The monomer–dimer gas on the king's-move lattice with two types of bond

The infinite king's-move lattice has a site at each integer (r₁,r₂). Sites that differ by (1,0), (1,−1) or (1,1) share a bond of type 1, and those that differ by (0,1) share a bond of type 2. Dimers cover bonds, no two sharing a site, with activity 2z on type 1 and z on type 2, where z = 1. Bound the pressure p = lim (ln Z)/N per site.

Bounds are rounded outwards (lower ones down, upper ones up), and the gaps between them come from the printed numbers.

By Heilmann–Lieb the matching polynomial's roots are real, with squares x ≤ 4×13 = 52, as a path continues along bonds of total weight at most 13. So p is the mean of g(x) = ½ ln(1 + x), whose derivatives alternate in sign. By Godsil, ⟨xᵏ⟩ counts closed walks of length 2k on the tree of self-avoiding paths, each outward step weighted by its activity over z.

From any site, the paths of 1, 2, … steps weigh 14, 170, 1970, 21938, 240898, and the closed walks of 2, 4, … steps 14, 14² + 6×2×12 + 2×13 = 366, 14³ + 2×14×170 + 6×2×12² + 2×13² + 1970 = 11540, then 398118 and 14473404.
With four rings of 3 bonds per cell, of total weight 16, the mean first departs from that on the tree of all non-reversing paths at k = 3: 11636 − 6×16 = 11540.

For k = 0, 1, …, the moments mₖ = ⟨xᵏ⟩ begin 1, 14, 366, 11540, 398118, 14473404, 544416492, 20972642152. The means of (52 − x)xᵏ begin 38, 362, 7492, 201962, 6228732, 208200516.

A Gauss, Radau or Lobatto rule replaces the spectrum by a few weighted nodes with the same moments up to order K, fixing none, one or both ends of x's range as nodes. The others are the roots of a polynomial that is orthogonal under the weight which vanishes at those ends. The rule integrates a Hermite interpolant of g, whose remainder has one sign, so rules with a node at 0 give lower bounds and the others upper bounds.
K = 1: Lobatto gives (19/26) g(0) + (7/26) g(52), so p ≥ 0.534.
   Gauss gives g(14), so p ≤ 1.355.
K = 2: Radau gives (85/183) g(0) + (98/183) g(183/7), so p ≥ 0.883.
   Radau gives (722/807) g(181/19) + (85/807) g(52) ≈ 1.0530 + 0.2091, so p ≤ 1.263.
K = 3: Lobatto gives 0.3944 g(0) + 0.55875 g(3746/181) + 0.04684 g(52) ≈ 0 + 0.8597 + 0.0930, so p ≥ 0.952.
   Gauss, from the roots of 85x² − 3208x + 13802, gives 0.6750 g(4.952) + 0.32503 g(32.789) ≈ 0.6020 + 0.5721, so p ≤ 1.175.
K = 4: Radau, from the roots of 6901x² − 337503x + 3134897, gives 0.2985 g(0) + 0.48237 g(12.47) + 0.21917 g(36.44) ≈ 0 + 0.627 + 0.397, so p ≥ 1.024.
   Radau, from the roots of 38413x² − 1240613x + 4245045, gives 0.60828 g(3.890) + 0.37026 g(28.41) + 0.021458 g(52) ≈ 0.483 + 0.626 + 0.043, so p ≤ 1.152.
K = 5: Lobatto, from the roots of 849009x² − 37085084x + 293850535, gives 0.2685 g(0) + 0.4602 g(10.40) + 0.2615 g(33.28) + 0.009841 g(52) ≈ 0 + 0.5600 + 0.4621 + 0.0195, so p ≥ 1.041.
   Gauss, from the roots of 935621x³ − 56175938x² + 818212857x − 1691653030, gives 0.49026 g(2.469) + 0.35087 g(18.97) + 0.15887 g(38.60) ≈ 0.3049 + 0.5253 + 0.2922, so p ≤ 1.123.

Gaps are relative to the last row's midpoint, p ≈ 1.09.
K | p ≥ | p ≤ | gap/p
6 | 1.063 | 1.115 | 4.8%
7 | 1.069 | 1.104 | 3.2%
8 | 1.078 | 1.100 | 2.0%
9 | 1.080 | 1.096 | 1.5%
These rules and 9 exact moments took 1 s. The Mayer series begins 7 − 183/2 + 5770/3 − 199059/4 ≈ −47926, with growing terms. Over a range of z, K = 8 gives:
z | p ≥ | p ≤
1/4 | 0.6063 | 0.6078
1/2 | 0.8293 | 0.8364
1 | 1.078 | 1.100
2 | 1.343 | 1.393
4 | 1.619 | 1.708
10 | 1.990 | 2.145

The covered share of the sites is ρ = ⟨zx/(1 + zx)⟩. Its derivatives in x alternate too, and the rules without the top node are Padé approximants. These are the first few.
ρ ≤ 14z/(1 + 14z) ≤ 0.9334
ρ ≥ 98z/(7 + 183z) ≥ 0.5157
ρ ≤ (1190z + 13802z²)/(85 + 3208z + 13802z²) ≤ 0.8770
ρ ≥ (96614z + 2199276z²)/(6901 + 337503z + 3134897z²) ≥ 0.6598
K = 9 gives 0.751 ≤ ρ ≤ 0.797. The Bethe approximation, which ignores rings, gives p ≈ 1.0903, and that is not excluded by the bounds.